Pairing of 50 active spin-½ atoms in shells of a 2:1 oblate trap: quasi-spin bounds

The model keeps seven levels at ε = 0, 1, 2, 3, 4, 5, 6 (in model units), with room for 1, 2, 4, 6, 9, 12, 16 time-reversed pairs. Of the 50 spin-½ atoms, one in level 3 and one in level 4 stay unpaired (seniority 2), and their fixed energy 5 is left out. With p_j pairs in level j, and S₊ = Σ S_j₊ creating a pair in any state,
H = 2 p₂ + 4 p₃ + 6 p₄ + 8 p₅ + 10 p₆ + 12 p₇ − G S₊S₋, G = 0.06.
Bound the lowest energy E in this sector.

Bounds are rounded outwards (lower ones down, upper ones up), and the terms that go into them to the safe side. Gaps come from the printed numbers, unless stated otherwise.

Blocking leaves Ω = 1, 2, 3, 5, 9, 12, 16 places for 24 pairs. The levels are quasi-spins 1/2, 1, 3/2, 5/2, 9/2, 6, 8, with S_j₊S_j₋ = p_j(Ω_j − p_j + 1). The Fermi sea p = (1, 2, 3, 5, 9, 4, 0) gives E ≤ 158 − 0.06·(1·1 + 2·1 + 3·1 + 5·1 + 9·1 + 4·9) = 154.64. The total quasi-spin is ≤ 24, so its Casimir gives S₊S₋ ≤ 24·25 = 600 and E ≥ 158 − 0.06·600 = 122. The state φ that attains 600 fills each level to 1/2, and has energy (1/2)·430 − 36 ≤ 179.00.

Schur complement. The state φ draws 24 of 48 places without replacement, so its energy variance is (24·24/47)·[4316/48 − (430/48)²] ≤ 118.447. Orthogonal to φ the quasi-spin is ≤ 23, so S₊S₋ ≤ 23·24 and H ≥ 158 − 0.06·552 = 124.88. The lower root of (179 − E)(124.88 − E) = 118.447 gives E ≥ 122.77.

Pair vibrations (RPA). Close the lowest five levels, with 20 pairs and energy 118. Let b = S_j₋/√Ω_j above and S_j₊/√Ω_j below. Then b†b is at most the number of excitations and [b, b†] ≤ 1, so Bogoliubov's sum of squares for true bosons, if stable, still bounds H from below. Give the bosons the coupling 0.034, and bound the other 0.026 of G by the Casimir. The modes solve
1/z + 2/(z − 2) + 3/(z − 4) + 5/(z − 6) + 9/(z − 8) + 12/(10 − z) + 16/(12 − z) = 1/0.034.
At z = 9.073 the left side is at most 0.1103 + 0.2828 + 0.5914 + 1.6271 + 8.3877 + 12.9450 + 5.4664 < 1/0.034, so this chemical potential is stable, and the roots below that are ≤ 0.033, 2.067, 4.104, 6.189 and 8.747. Their shifts from the closed levels give the zero-point energy, and the four extra pairs count at the chemical potential, so E ≥ 118 + 4·9.073 − (0.033 − 0) − (2.067 − 2) − (4.104 − 4) − (6.189 − 6) − (8.747 − 8) − 0.026·600 ≥ 137.55.

Barta. No off-diagonal element of H is positive, so E is at least the least local energy Hψ/ψ of any ψ > 0. With the amplitude Π x_j^p_j on each placement of the 24 pairs, Hψ/ψ = Σ 2ε_j p_j − G[24 + (Σ p_j/x_j)(Σ (Ω_j − p_j) x_j)]. For x = 1, 0.8426, 0.6931, 0.5942, 0.5351, 0.2202, 0.1334, the five lowest of the 16,742 fillings p and the highest are
(1, 2, 3, 5, 0, 12, 1): 178 − 0.06·(24 + 78.109·6.8169) ≥ 144.61
(1, 2, 3, 5, 9, 4, 0): 158 − 0.06·(24 + 51.102·3.896) ≥ 144.61
(1, 2, 0, 0, 0, 5, 16): 246 − 0.06·(24 + 146.021·11.4076) ≥ 144.61
(1, 2, 3, 0, 0, 2, 16): 228 − 0.06·(24 + 136.725·9.9889) ≥ 144.61
(1, 0, 0, 0, 0, 7, 16): 262 − 0.06·(24 + 152.73·12.6524) ≥ 144.61
(0, 0, 0, 0, 9, 12, 3): 228 − 0.06·(24 + 93.804·9.4697) ≥ 173.26
So E ≥ 144.61.

Cauchy–Schwarz. Here the hole ordering S₊S₋ = S₋S₊ does better. With weights w = 0.0062, 0.0155, 0.0313, 0.0799, 0.2086, 0.338, 0.3205 of sum 1, S₋S₊ ≤ Σ S_j₋S_j₊/w_j, so H ≥ Σ f_j(p_j) with convex f_j:
f₁ = −(0.06/0.0062)(p + 1)(1 − p), increments 9.68
f₂ = 2 p − (0.06/0.0155)(p + 1)(2 − p), increments 2.00, 9.74
f₃ = 4 p − (0.06/0.0313)(p + 1)(3 − p), increments 2.08, 5.92, 9.75
f₄ = 6 p − (0.06/0.0799)(p + 1)(5 − p), increments 3.75, 5.25, 6.75, 8.25, 9.75
f₅ = 8 p − (0.06/0.2086)(p + 1)(9 − p), increments 5.99, 6.56, 7.14, 7.71, …, 10.59
f₆ = 10 p − (0.06/0.338)(p + 1)(12 − p), increments 8.22, 8.58, 8.93, 9.29, …, 12.13
f₇ = 12 p − (0.06/0.3205)(p + 1)(16 − p), increments 9.38, 9.75, 10.13, 10.50, …, 15.00
The 24 smallest increments end at 9.75 (next: 9.75) and give p = (1, 2, 3, 4, 7, 5, 2), so E ≥ 0 + 4 + 12 + 20.245 + 51.397 + 42.544 + 16.137 ≥ 146.32.

The projected BCS state (S₁₊ + 0.8 S₂₊ + 0.6 S₃₊ + 0.4 S₄₊ + 0.22 S₅₊ + 0.085 S₆₊ + 0.038 S₇₊)²⁴|blocked⟩/24! has a squared norm of about 2.08×10⁻²², the t²⁴ coefficient of (1 + t) (1 + 0.64 t)² (1 + 0.36 t)³ (1 + 0.16 t)⁵ (1 + 0.0484 t)⁹ (1 + 0.007225 t)¹² (1 + 0.001444 t)¹⁶. It has ⟨p⟩ ≈ 0.989, 1.97, 2.91, 4.68, 7.31, 4.50, 1.65 and, from unrounded values, Σ 2ε_j⟨p_j⟩ ≤ 166.8741 and ⟨S₊S₋⟩ ≥ 293.8872, so E ≤ 166.8741 − 0.06·293.8872 ≤ 149.241. Barta's least and greatest local energies Hψ/ψ for a converged ψ > 0 (16,742 components, 0.7 s) give 149.204 ≤ E ≤ 149.205, with ⟨p⟩ ≈ 0.989, 1.97, 2.91, 4.68, 7.30, 4.48, 1.66. That upper bound is a gain of 5.435 on the sea, of which this projected state misses 0.66%.

The column G = 0.06 gives the gap from each lower bound above to 149.205, as a share of that gain. The other two use their own gains, and retuned, unrounded bounds.
method | G = 0.015 | G = 0.06 | G = 0.24 | time
Casimir | 4717% | 501% | 56% | <1 ms
Schur | 5491% | 486% | 46% | <1 ms
bosons | 148% | 214% | 38% | 0.2 s
Barta | 453% | 85% | 4.8% | 0.1 s
Cauchy–Schwarz | 454% | 53% | 28% | 0.2 s